A few dressed operators in place of all of T1 and T2: 7 electrons in 6 orbitals of Cu(NH₃)(CN)₃⁻ with its Cu–C10 bond stretched to 2.60 Å

Cu(NH₃)(CN)₃⁻, square planar at the metal, with its Cu–C10 bond stretched from 1.83 to 2.60 Å. Bond lengths in Å: C10–N11 1.17. We keep 7 electrons in 6 localized ROHF/6-31G orbitals of the doublet, and freeze the other 72. Filled in the mean field: 1 = sp(C10), 2 = π(C10–N11), 3 = π′(C10–N11). Half filled: 4 = d(Cu). Empty: 5 = π*′(C10–N11), 6 = π*(C10–N11).

H = Σ h_pq E_pq + ½ Σ (pq|rs)(E_pq E_rs − δ_qr E_ps), where E_pq = a_p†a_q + b_p†b_q, and a and b annihilate up and down electrons. Our bounds are for this finite model, defined by these rounded integrals, with h_pq = h_qp, (pq|rs) = (qp|rs) = (rs|pq) and all others zero. Repulsion integrals under 2 were replaced by their mean field. All energies are in millihartree.
h11 = −2611, h22 = −2560, h33 = −2560, h44 = −1676, h55 = −2308, h66 = −2308, h12 = 2, h13 = −1, h14 = 61, h16 = 2, h24 = 5, h26 = −91, h34 = 1, h35 = −88, h45 = 1, h46 = −8, h56 = −1
(11|11) = 585, (11|22) = 371, (11|33) = 372, (11|44) = 259, (11|55) = 439, (11|66) = 440, (22|22) = 510, (22|33) = 468, (22|44) = 164, (22|55) = 475, (22|66) = 512, (33|33) = 508, (33|44) = 164, (33|55) = 512, (33|66) = 475, (44|44) = 965, (44|55) = 180, (44|66) = 180, (55|55) = 550, (55|66) = 507, (66|66) = 551
(12|12) = 27, (13|13) = 28, (14|14) = 11, (15|15) = 54, (16|16) = 54, (23|23) = 21, (25|25) = 15, (26|26) = 153, (35|35) = 153, (36|36) = 15, (56|56) = 22
(11|14) = −33, (11|26) = 115, (11|35) = 115, (22|14) = −24, (22|24) = −3, (22|26) = −50, (22|35) = −44, (22|46) = 2, (33|14) = −24, (33|24) = −3, (33|26) = −43, (33|35) = −50, (33|46) = 2, (44|12) = 2, (44|14) = 63, (44|24) = 5, (44|26) = 31, (44|35) = 31, (44|46) = −5, (55|14) = −30, (55|24) = −3, (55|26) = −13, (55|35) = −13, (55|46) = 2, (66|12) = 2, (66|14) = −30, (66|16) = 3, (66|24) = −3, (66|26) = −11, (66|35) = −12, (66|46) = 2
(12|16) = 37, (12|24) = −3, (12|26) = 2, (12|46) = −5, (13|15) = 37, (13|34) = −3, (13|45) = −5, (14|26) = −9, (14|35) = −9, (15|34) = −5, (15|45) = −7, (16|24) = −4, (16|26) = 2, (16|46) = −7, (23|25) = −3, (23|36) = −3, (23|56) = 19, (25|36) = 15, (26|35) = 123, (26|46) = −2

Can we bound the energy E of the lowest doublet to within 1 with a few well-chosen sums of cubic operators? The variational 2-RDM (two-electron reduced density matrix) lower bound, or bootstrap, is a semidefinite program. Its unknowns are the one- and two-body moments (expectation values), and it minimizes ⟨H⟩ under conditions that the true state meets. The moments that it finds, the minimizer, need not be those of any state. They can be taken real, and averaged over spin rotations. For an open shell, averaging over rotations makes the program smaller but the bound weaker. We start with the sum rules ⟨N⟩ = 7, ⟨E_pq N⟩ = 7⟨E_pq⟩ and ⟨S²⟩ = ¾, and with ⟨O†O⟩ ≥ 0 for every O that removes two electrons (the P condition), adds two (Q) or moves one (G). The three-index conditions T1 and T2 are large, so we impose them only on a few chosen operators, such as eigenvectors of their matrices at the current minimizer. Each can give a separate inequality, or a row of a small matrix, which covers their combinations too. At each step we try further conditions, shortlist them by their results, and from that list keep the cheapest that meets the target, or else the cheapest that gains at least nine tenths as much as the best.

For orbital 1, say, α1 = a1†a1, β1 = b1†b1, α1′ = 1 − α1, n1 = E11, m1 = 2 − n1, q1 = n1 − 1, S1 is its spin, and s1 projects on single occupation. A configuration lists the number of electrons in each orbital. The upper bound comes from a trial state, here the lowest doublet eigenvector, at −9763.71. Its main configurations, with their weights rounded down, are 222100 93.4%, 211111 2.3%, 220120 1.7%, 202102 1.7%, 022120 0.16%, 022102 0.16%. Numbers are computed in floating point unless they are called proved. Proved bounds are rounded outwards. Unproved energies and gains can be off by 1 in their last digit, as we round them so that they add up. Working uses the printed numbers, an expectation value given without working uses the unrounded moments, and a 0 may be a small number rounded.

Step 1. P, Q and G give −9769.06, which leaves a gap of 5.35. We show a few of the moments, rounded, in units of 10⁻⁴. We mostly pick ones that differ a lot from the trial state's, or that a test below depends on.
moment | meaning | trial state | minimizer
q4 | excess electrons in d(Cu) | 1 | 27
m1m2 | holes in sp(C10) times holes in π(C10–N11) | 5 | 160
m1m3 | holes in sp(C10) times holes in π′(C10–N11) | 5 | 162
m1q4 | holes in sp(C10) times excess electrons in d(Cu) | 1 | 88
S2·S4 | spin correlation of π(C10–N11) and d(Cu) | 0 | 57
E62² | a pair from π(C10–N11) to π*(C10–N11) | −2679 | −2822
E62E53 | electrons from π(C10–N11) to π*(C10–N11) and from π′(C10–N11) to π*′(C10–N11) | −2934 | −3181
Against the trial state, the minimizer changes the terms of H that move no electrons by +8.6. Among the others, it saves most on moving two electrons from π(C10–N11) and π′(C10–N11) to π*′(C10–N11) and π*(C10–N11) (−6.6), then a pair from π(C10–N11) to π*(C10–N11) (−2.2), then a pair from π′(C10–N11) to π*′(C10–N11) (−2.2).

Erdahl's T1 condition is ⟨O†O + OO†⟩ ≥ 0 for any sum O of products of three annihilators. The three-body terms cancel. T2 is like T1, but for products of a creator followed by two annihilators.
We count one eigenvector for each spin multiplet, and mark the quartets with a star. T1's lowest eigenvalues are −72, −69, −50, −49, −47, −43, −33, −33, −26*, −22, −20, −19. T2's lowest eigenvalues are −113, −110, −93, −84, −84, −84, −81, −78, −77, −74*, −71, −69. The lowest eigenvector of T2 begins 0.36 b1†b6b1 − 0.33 a2†b6a2 − 0.27 a2†a4b1 − 0.25 b2†b6b2 + 0.25 a1†b6a1. These terms carry 44% of its weight, and on their own give ⟨O†O + OO†⟩ = 112, so the small terms are what makes it negative.

To find the numbered tests, we scan thousands of simple three-index inequalities at the minimizer, and pick a few that it breaks, favouring short ones with a large estimated gain.

(1) This tests a diagonal element of T1 on sp(C10) and d(Cu), with u = a1a4b4, writing (u,v) for ⟨u†v + vu†⟩.
(u,u) = ⟨α1α4β4 + α1′α4′β4′⟩ = ⟨½ + ½ q4 − ½ s4 − ½ m1q4⟩ = 5000 + ½(27) − ½(9970) − ½(88) = −15.5, which is impossible. The trial state gives 1.6.

T2′ extends T2 by letting each of its two squares add its own single annihilators, on any of the same orbitals, to O. Braces limit O to some orbitals. Eigenvectors halfway to the trial state are taken at the mean of its moments and the minimizer's.
A condition's cost is its number of Lagrange multipliers: one for an equation or inequality, and r(r + 1)/2 for each spin block with r rows, which makes 2034 for P, Q and G. Its gain is the rise in the bound when we add it and solve again.
To search for good orbitals for a type of condition, we estimate the gains of many choices, solve with up to three of the most promising, and list the best. Other candidates may just take the orbitals of a numbered test. In all we solve with 13 conditions, and list 11.
condition | cost | gain
lowest T2 eigenvector | 1 | 0.19
T1 on {1,4} | 3 | 0.31
10 lowest T1 eigenvectors as separate inequalities | 10 | 0.28
10 lowest T2 eigenvectors as separate inequalities | 10 | 0.78
10 lowest T1 eigenvectors as one matrix | 46 | 0.81
10 lowest T1 eigenvectors halfway to the trial state as one matrix | 46 | 0.87
10 lowest T2 eigenvectors as one matrix | 46 | 0.88
10 lowest T2 eigenvectors halfway to the trial state as one matrix | 46 | 1.42
17 lowest T1 eigenvectors as one matrix | 137 | 1.31
T2′ on the commutators [H, a_p] | 171 | 0.25
T1 on {2,3,5,6} | 220 | 0.32
We keep the 10 lowest T2 eigenvectors halfway to the trial state as one matrix, and the gap falls to 3.93.

Step 2.
moment | meaning | trial state | minimizer
m1q4 | holes in sp(C10) times excess electrons in d(Cu) | 1 | 40
S2·S4 | spin correlation of π(C10–N11) and d(Cu) | 0 | −82
S4·S6 | spin correlation of d(Cu) and π*(C10–N11) | 0 | 99
E21q4 | an electron from sp(C10) to π(C10–N11), times excess electrons in d(Cu) | 0 | 2
E62E53 | electrons from π(C10–N11) to π*(C10–N11) and from π′(C10–N11) to π*′(C10–N11) | −2934 | −3152

T1's lowest eigenvalues are −80, −71, −61, −53, −44, −36, −35, −26, −26, −20, −20, −17. T2's lowest eigenvalues are −125, −117, −112, −104, −91, −78, −72, −71, −70, −67*, −67, −62. The lowest eigenvector of T2 begins 0.54 a6†b6a4 + 0.34 a5†b5a4 + 0.27 b6†b6b4 − 0.27 a6†a6b4 − 0.19 a5†b5a2. These terms carry 59% of its weight, and on their own give ⟨O†O + OO†⟩ = −24.

(2) This tests the amplitude for moving an electron from sp(C10) to π(C10–N11) with the T1 operators u = a1a4b4 and v = a2a4b4.
(u,u) = ⟨α1α4β4 + α1′α4′β4′⟩ = ⟨½ + ½ q4 − ½ s4 − ½ m1q4⟩ = 5000 + ½(5) − ½(9989) − ½(40) = −12, which is already impossible
(v,v) = ⟨α2α4β4 + α2′α4′β4′⟩ = ⟨½ + ½ q4 − ½ s4 − ½ m2q4⟩ = 5000 + ½(5) − ½(9989) − ½(7) = 4.5
(u,v) = ⟨−a2†a1 + a2†a1α4 + a2†a1β4⟩ = ⟨½ E21q4⟩ = ½(2) = 1
For O = 8u − v, (O,O) = 64(−12) + 4.5 − 16(1) = −779.5, which is impossible. The trial state gives 98.

Three sets in braces give the orbitals for each of O's three factors.
condition | cost | gain
lowest T1 eigenvector | 1 | 0.08
T1 on {4}{4}{1,2} | 3 | 0.28
10 lowest T1 eigenvectors as separate inequalities | 10 | 0.45
10 lowest T2 eigenvectors as separate inequalities | 10 | 0.38
T1 on {2,3}{5,6}{5,6} | 39 | 0.42
10 lowest T2 eigenvectors as one matrix | 46 | 0.50
10 lowest T2 eigenvectors halfway to the trial state as one matrix | 46 | 0.71
10 lowest T1 eigenvectors as one matrix | 55 | 0.62
10 lowest T1 eigenvectors halfway to the trial state as one matrix | 55 | 0.88
10 lowest T2 eigenvectors in one matrix with those kept | 174 | 0.76
We keep the 10 lowest T1 eigenvectors halfway to the trial state as one matrix, and the gap falls to 3.05.

Step 3.
moment | meaning | trial state | minimizer
m2q4 | holes in π(C10–N11) times excess electrons in d(Cu) | 1 | −27
S1·S4 | spin correlation of sp(C10) and d(Cu) | 0 | −45
S4·S6 | spin correlation of d(Cu) and π*(C10–N11) | 0 | 66
E42² | a pair from π(C10–N11) to d(Cu) | 0 | −4
E62E53 | electrons from π(C10–N11) to π*(C10–N11) and from π′(C10–N11) to π*′(C10–N11) | −2934 | −3194

T1's lowest eigenvalues are −37, −31, −28, −14, −13, −12, −9.8, −8.6, −7.3, −6.5, −5.8*, −5.0. T2's lowest eigenvalues are −54, −48, −46, −44, −42, −37, −36, −34, −33*, −32, −30, −28. The lowest eigenvector of T2 begins 0.57 a6†b6a4 + 0.37 a5†b5a4 − 0.29 a6†a6b4 + 0.28 b6†b6b4 − 0.27 a2†a4b2. These terms carry 70% of its weight, and on their own give ⟨O†O + OO†⟩ = −6.

(3) This tests the amplitude for moving a pair from π(C10–N11) to d(Cu) with the T2′ operators u = E24a4 and v = q4a2.
(u,u) = ⟨½ − ½ q4 − ½ s4 + ½ m2q4⟩ = 5000 − ½(3) − ½(9993) + ½(−27) = −11.5, which is already impossible
(v,v) = ⟨1 − s4⟩ = 10000 − 9993 = 7
(u,v) = ⟨−E42²⟩ = 4
For O = 4u − v, (O,O) = 16(−11.5) + 7 − 8(4) = −209, which is impossible. The trial state gives 25.5.

We solve with 12 conditions, and list 10.
condition | cost | gain
lowest T2 eigenvector | 1 | 0.02
(3) alone | 1 | 0.03
10 lowest T1 eigenvectors as separate inequalities | 10 | 0.11
10 lowest T2 eigenvectors as separate inequalities | 10 | 0.11
15 lowest T1 eigenvectors as separate inequalities | 15 | 0.11
10 lowest T2 eigenvectors as one matrix | 46 | 0.27
10 lowest T1 eigenvectors as one matrix | 55 | 0.21
10 lowest T2 eigenvectors in one matrix with those kept | 174 | 0.50
10 lowest T1 eigenvectors in one matrix with those kept | 210 | 0.36
T2 on {3,5,6}†{5,6}{2,5,6} | 345 | 0.06
We keep the 10 lowest T2 eigenvectors in one matrix with those kept, and the gap falls to 2.55.

Step 4.
moment | meaning | trial state | minimizer
m1q4 | holes in sp(C10) times excess electrons in d(Cu) | 1 | 17
S2·S4 | spin correlation of π(C10–N11) and d(Cu) | 0 | −24
S4·S5 | spin correlation of d(Cu) and π*′(C10–N11) | 0 | 17
E31q4 | an electron from sp(C10) to π′(C10–N11), times excess electrons in d(Cu) | 0 | −3
E62E53 | electrons from π(C10–N11) to π*(C10–N11) and from π′(C10–N11) to π*′(C10–N11) | −2934 | −3083
Against the trial state, the minimizer changes the terms of H that move no electrons by +3.59. Among the others, it saves most on moving two electrons from π(C10–N11) and π′(C10–N11) to π*′(C10–N11) and π*(C10–N11) (−3.31), then a pair from π′(C10–N11) to π*′(C10–N11) (−1.43), then a pair from π(C10–N11) to π*(C10–N11) (−1.37).

T1's lowest eigenvalues are −21, −15, −12, −10, −10, −8.8, −7.8, −7.0, −5.2, −5.2*, −3.1, −2.6. T2's lowest eigenvalues are −40, −36, −34, −24, −23, −22, −20, −20, −20, −19, −17*, −17. The lowest eigenvector of T2 begins 0.57 b4†b5b3 + 0.30 a4†a5b3 + 0.27 b2†b5b3 + 0.27 a4†b5a3 + 0.21 a3†a6b3. These terms carry 60% of its weight, and on their own give ⟨O†O + OO†⟩ = −3.

(4) This tests the amplitude for moving an electron from sp(C10) to π′(C10–N11) with the T1 operators u = a1a4b4 and v = a3a4b4.
(u,u) = ⟨α1α4β4 + α1′α4′β4′⟩ = ⟨½ + ½ q4 − ½ s4 − ½ m1q4⟩ = 5000 + ½(2) − ½(9996) − ½(17) = −5.5, which is already impossible
(v,v) = ⟨α3α4β4 + α3′α4′β4′⟩ = ⟨½ + ½ q4 − ½ s4 − ½ m3q4⟩ = 5000 + ½(2) − ½(9996) − ½(−8) = 7
(u,v) = ⟨−a3†a1 + a3†a1α4 + a3†a1β4⟩ = ⟨½ E31q4⟩ = ½(−3) = −1.5
For O = 8u + v, (O,O) = 64(−5.5) + 7 + 16(−1.5) = −369, which is impossible. The trial state gives 101. Mixing in 369/470 ≈ 79% of the trial state would repair it, so alone it can close at most that much of the gap.

condition | cost | gain
lowest T1 eigenvector | 1 | 0.01
(4) alone | 1 | 0.04
10 lowest T1 eigenvectors as separate inequalities | 10 | 0.08
10 lowest T2 eigenvectors as separate inequalities | 10 | 0.09
T1 on {4}{1,5}{1,4,5} | 22 | 0.06
10 lowest T1 eigenvectors as one matrix | 46 | 0.15
10 lowest T2 eigenvectors as one matrix | 55 | 0.15
20 lowest T2 eigenvectors as one matrix | 159 | 0.30
10 lowest T1 eigenvectors in one matrix with those kept | 191 | 0.22
10 lowest T2 eigenvectors in one matrix with those kept | 409 | 0.27
We keep the 20 lowest T2 eigenvectors as one matrix, and the gap falls to 2.25.

Step 5.
moment | meaning | trial state | minimizer
n6 | electrons in π*(C10–N11) | 673 | 708
q4n6 | excess electrons in d(Cu) times electrons in π*(C10–N11) | 0 | 9
S4·S6 | spin correlation of d(Cu) and π*(C10–N11) | 0 | −8
E12E64 | electrons from π(C10–N11) to sp(C10) and from d(Cu) to π*(C10–N11) | 27 | 68
E62E53 | electrons from π(C10–N11) to π*(C10–N11) and from π′(C10–N11) to π*′(C10–N11) | −2934 | −3016

T1's lowest eigenvalues are −17, −10, −9.5, −8.4, −7.6, −5.2, −4.4, −3.2, −3.0, −2.4*, −1.4, −1.3. T2's lowest eigenvalues are −26, −22, −21, −20, −18, −16, −15, −15*, −14, −13, −13, −12. The lowest eigenvector of T2 begins 0.43 a3†a4b3 − 0.41 a5†b5a4 + 0.26 a2†a4b2 − 0.23 a6†b6a4 + 0.22 b3†b4b3. These terms carry 52% of its weight, and on their own give ⟨O†O + OO†⟩ = 469.

(5) This tests the amplitude for moving two electrons from π(C10–N11) and d(Cu) to sp(C10) and π*(C10–N11) with the T2′ operators u = E64a4, v = q4a2 and w = E21a4.
(u,u) = ⟨½ + ½ q4 − ½ s4 − ½ q4n6⟩ = 5000 + ½(1) − ½(9998) − ½(9) = −3, which is already impossible
(v,v) = ⟨1 − s4⟩ = 10000 − 9998 = 2
(w,w) = ⟨½ m1 + ½ m2 − ½ m1m2 − ½ m1q4 + ½ m2q4 − 2 S1·S2⟩ = ½(83) + ½(668) − ½(11) − ½(9) + ½(3) − 2(−3) = 373
(u,v) = ⟨−E24E64⟩ = 3
(u,w) = ⟨½ E12E64⟩ = ½(68) = 34
(v,w) = ⟨−½ E12E42⟩ = −½(−9) = 4.5
For O = 10u − 2v − w, (O,O) = 100(−3) + 4(2) + 373 − 40(3) − 20(34) + 4(4.5) = −701, which is impossible. The trial state gives 304.

We solve with 12 conditions, and list 10.
condition | cost | gain
lowest T2 eigenvector | 1 | 0.01
(5) with any coefficients | 6 | 0.01
10 lowest T1 eigenvectors as separate inequalities | 10 | 0.05
10 lowest T2 eigenvectors as separate inequalities | 10 | 0.05
10 lowest T1 eigenvectors as one matrix | 46 | 0.10
10 lowest T2 eigenvectors as one matrix | 46 | 0.07
13 lowest T1 eigenvectors as one matrix | 69 | 0.10
10 lowest T1 eigenvectors in one matrix with those kept | 191 | 0.15
T1 on {4}{1,2,4,6}{3,4,5,6} | 289 | 0.05
10 lowest T2 eigenvectors in one matrix with those kept | 1011 | 0.34
We keep the 10 lowest T2 eigenvectors in one matrix with those kept, and the gap falls to 1.91.

Step 6.
moment | meaning | trial state | minimizer
m3q4 | holes in π′(C10–N11) times excess electrons in d(Cu) | 1 | 6
S3·S4 | spin correlation of π′(C10–N11) and d(Cu) | 0 | 11
S4·S5 | spin correlation of d(Cu) and π*′(C10–N11) | 0 | −10
E13E54 | electrons from π′(C10–N11) to sp(C10) and from d(Cu) to π*′(C10–N11) | 29 | 55
E62E53 | electrons from π(C10–N11) to π*(C10–N11) and from π′(C10–N11) to π*′(C10–N11) | −2934 | −2984

T1's lowest eigenvalues are −8.4, −6.6, −5.8, −5.4, −4.0, −3.6, −2.3, −2.1, −1.1, −0.1. T2's lowest eigenvalues are −12, −11, −11, −10, −9.6, −9.4, −8.4*, −8.1, −8.0, −7.8, −7.7*, −7.3. The lowest eigenvector of T2 begins 0.47 a2†a5b2 − 0.25 a2†b5a2 + 0.24 a2†a5b3 + 0.22 b2†b5b2 + 0.22 a5†b5a5. These terms carry 44% of its weight, and on their own give ⟨O†O + OO†⟩ = 30.

(6) This tests the amplitude for moving two electrons from π′(C10–N11) and d(Cu) to sp(C10) and π*′(C10–N11) with the T1 operators u = a3a4b4, v = a1a4b5 and w = a1b4a5.
(u,u) = ⟨α3α4β4 + α3′α4′β4′⟩ = ⟨½ + ½ q4 − ½ s4 − ½ m3q4⟩ = 5000 + ½(−1) − ½(9999) − ½(6) = −3, which is already impossible
(v,v) = ⟨α1α4β5 + α1′α4′β5′⟩ = ⟨¼ m1 + ¼ n5 − ¼ m1q4 − ¼ m1n5 + ¼ q4n5 + ⅓ S1·S4 − ⅓ S1·S5 − ⅓ S4·S5⟩ = ¼(81) + ¼(695) − ¼(5) − ¼(88) + ¼(9) + ⅓(−2) − ⅓(1) − ⅓(−10) ≈ 175
(w,w) = ⟨α1β4α5 + α1′β4′α5′⟩ = ⟨¼ m1 + ¼ n5 − ¼ m1q4 − ¼ m1n5 + ¼ q4n5 − ⅓ S1·S4 + ⅓ S1·S5 − ⅓ S4·S5⟩ = ¼(81) + ¼(695) − ¼(5) − ¼(88) + ¼(9) − ⅓(−2) + ⅓(1) − ⅓(−10) ≈ 177
(u,v) = ⟨a1†b5†b4a3⟩ = ⟨⅓ E13E54 + ⅙ E53E14⟩ = ⅓(55) + ⅙(−37) ≈ 12.2
(u,w) = ⟨−a1†a5†a4a3⟩ = ⟨−⅙ E13E54 + ⅙ E53E14⟩ = −⅙(55) + ⅙(−37) ≈ −15.3
(v,w) = ⟨−a4†b5†b4a5⟩ = ⟨⅔ S4·S5⟩ = ⅔(−10) ≈ −6.7
For O = 14u − v + w, (O,O) = 196(−3) + 175 + 177 − 28(12.2) + 28(−15.3) − 2(−6.7) ≈ −993, which is impossible. The trial state gives 233. So alone it can close at most 993/1226 ≈ 81% of the gap.

We solve with 12 conditions, and list 10.
condition | cost | gain
lowest T1 eigenvector | 1 | 0.04
lowest T2 eigenvector | 1 | 0.05
(6) alone | 1 | 0.02
10 lowest T1 eigenvectors as separate inequalities | 10 | 0.10
10 lowest T2 eigenvectors as separate inequalities | 10 | 0.14
10 lowest T2 eigenvectors as one matrix | 46 | 0.19
10 lowest T1 eigenvectors as one matrix | 55 | 0.15
T1 on {4,5}{1,3,4}{1,3,5} | 181 | 0.04
10 lowest T1 eigenvectors in one matrix with those kept | 210 | 0.20
10 lowest T2 eigenvectors in one matrix with those kept | 1459 | 0.38
We keep the 10 lowest T2 eigenvectors in one matrix with those kept, and the gap falls to 1.53.

We stop here, at our limit of six steps.

These six additions cost 2904, and fall short of the target. Leaving out each addition in turn would lose 0.00, 0.12, 0.00, 0.00, 0.00 and 0.38. For comparison, P, Q and G would leave 2.79 with all of T1 at a cost of 2695, or 0.87 with all of T2′ at a cost of 30201.

For the member of the multiplet with Sz = S, which S₊ annihilates, instead of the average over rotations, P, Q and G alone would cost 5772 and leave an energy gap of 4.49.

For the conditions that we kept, the Lagrange multipliers write H as a constant plus terms with nonnegative expectation values (a sum-of-squares certificate, too long to print). Rounding them and the trial state, checking in exact arithmetic and rounding the result outwards proves −9765.25 ≤ E ≤ −9763.71.
Evaluating the certificate in the trial state shows where the remaining gap is, rounded so as to add up: 0.01 in P, 0.07 in Q, 0.74 in G, 0.09 in step 2's addition, 0.01 in step 5's addition and 0.61 in step 6's addition. The other conditions have under 0.01 each.